Partition function of an Ising spin glass on a random graph

Spins σ = ±1 on sites a to i have H = −ΣJσσ′ over 17 bonds.
J = 1: ae, ah, ch, ci, di, fi
J = −1: ac, ad, af, bd, be, bf, bg, bh, df, eh, gh
Bound ln Z at kT = 2.

Bounds are rounded outwards (lower ones down, upper ones up), and the gaps between them come from the printed numbers.

As a trial state, keep only the tree ad, bf, bg, ch, ci, di, eh, fi. Correlations multiply along it, with t = tanh(1/2) = 0.4621, so the other bonds' J⟨σσ⟩ are: ac via di, t³; ae via dich, t⁵; af via di, t³; ah via dic, −t⁴; bd via fi, t³; be via fich, −t⁵; bh via fic, t⁴; df via i, −t²; gh via bfic, −t⁵. Gibbs–Bogoliubov adds (−t² + 3t³ − t⁵)/T to 9 ln 2 + 8 ln cosh(1/2), so ln Z ≥ 7.229. Retuning the tree's correlations gives 7.266, with ad moving most, to −0.66.

If a random tree contains each bond with probability ρ, then H is the mean of tree models with couplings J/ρ, and convexity bounds ln Z from above. With the three trees
ae, bd, be, bg, ch, ci, df, gh
ac, ae, af, ah, bg, bh, ci, di
ac, ad, af, ah, bf, eh, fi, gh
equally likely, ln Z ≤ 9 ln 2 + (14/3) ln cosh(3/4) + (10/3) ln cosh(3/2) ≤ 10.296. Over all 4,645 spanning trees, ρ is the effective resistance: it runs from 342/929 on bh to 550/929 on bg. The unrounded values give 10.128.

Any n sites can hold Σρ ≤ n − 1, and within that limit the best ρ evens out |J|/ρ. Taking the densest part each time, and then contracting it, gives the bonds among a, b, c, d, e, f, h, i, with Σ|J| = 15 for seven tree bonds; then bg, gh, with Σ|J| = 2 for one tree bond. So ln Z ≤ 9 ln 2 + 7 ln cosh(15/14) + ln cosh(1) ≤ 10.097, whatever the signs.

Splitting Z by the relative signs of some spins merges them into one, which feels the sum of their fields. Each line bounds one branch's ln Z with its own best ρ, after any constant ΣJσσ′/T among the merged spins.
a = b: field −c − 2d − 2f − g; 8 ln 2 + 2 ln cosh(5/4) + 2 ln cosh(1) + 2 ln cosh(3/4) + ln cosh(1/2) ≤ 8.321
a = −b: field −c + 2e + g + 2h; 8 ln 2 + 2 ln cosh(5/4) + 2 ln cosh(1) + 2 ln cosh(3/4) + ln cosh(1/2) ≤ 8.321
a = b = h: field −2d − e − 2f − 2g; 7 ln 2 + 2 ln cosh(5/4) + 2 ln cosh(1) + 2 ln cosh(1/2) ≤ 7.2314
a = b = −h: field −2c − 2d + e − 2f; 7 ln 2 + 4 ln cosh(5/4) + ln cosh(1/2) ≤ 7.5152
a = −b = h: field e; 1 + 7 ln 2 + 2 ln cosh(3/4) + 2 ln cosh(1/2) ≤ 6.6088
a = −b = −h: field −2c + 3e + 2g; −1 + 7 ln 2 + ln cosh(3/2) + 2 ln cosh(1) + 2 ln cosh(3/4) + ln cosh(1/2) ≤ 6.2117
a = b = h = d: field −e − 3f − 2g + i; −1 + 6 ln 2 + ln cosh(3/2) + 2 ln cosh(1) + 2 ln cosh(1/2) ≤ 5.1222
a = b = h = −d: field −e − f − 2g − i; 1 + 6 ln 2 + ln cosh(1) + 2 ln cosh(3/4) + 2 ln cosh(1/2) ≤ 6.3495
a = b = −h = d: field −2c + e − 3f + i; −1 + 6 ln 2 + ln cosh(3/2) + 2 ln cosh(5/4) + ln cosh(1/2) ≤ 5.4060
a = b = −h = −d: field −2c + e − f − i; 1 + 6 ln 2 + 3 ln cosh(1) + ln cosh(1/2) ≤ 6.5804
a = −b = h = d: field e − f + i; 1 + 6 ln 2 + 2 ln cosh(3/4) + 2 ln cosh(1/2) ≤ 5.9157
a = −b = h = −d: field e + f − i; 1 + 6 ln 2 + 2 ln cosh(3/4) + 2 ln cosh(1/2) ≤ 5.9157
a = −b = −h = d: field −2c + 3e − f + 2g + i; −1 + 6 ln 2 + ln cosh(3/2) + 4 ln cosh(1) ≤ 5.7495
a = −b = −h = −d: field −2c + 3e + f + 2g − i; −1 + 6 ln 2 + ln cosh(3/2) + 4 ln cosh(1) ≤ 5.7495
The table sums Z over these branches and those of further splits, giving each its own retuned tree for the lower bound. The spins are picked greedily for the upper bound, in an untimed search. Gaps are relative to ln Z − 9 ln 2, which by enumeration is 1.532.
spins merged | ln Z ≥ | ln Z ≤ | gap | time
ab | 7.520 | 9.015 | 98% | 0.07 s
abh | 7.685 | 8.403 | 47% | 0.1 s
abhd | 7.712 | 8.024 | 20% | 0.2 s
abhdi | 7.770 | 7.771 | 0.065% | 0.03 s

Of seven rings of 3 bonds, all are frustrated; of twelve rings of 4 bonds, adbe, adbh, aebf and afbh are frustrated. Enumeration gives the levels −9 (×6), −7 (×14), −5 (×52), −3 (×110), … and ln Z = 7.770. Bethe's choice ρ = 1 gives 8.280, which the bounds already show to be too high. At other temperatures, without branching, ln Z is bounded as follows.
T | tree ≥ | exact | reweighted ≤
8 | 6.29 | 6.36 | 6.52
4 | 6.48 | 6.68 | 7.32
1 | 10.78 | 11.21 | 17.81
1/2 | 19.42 | 19.84 | 34.70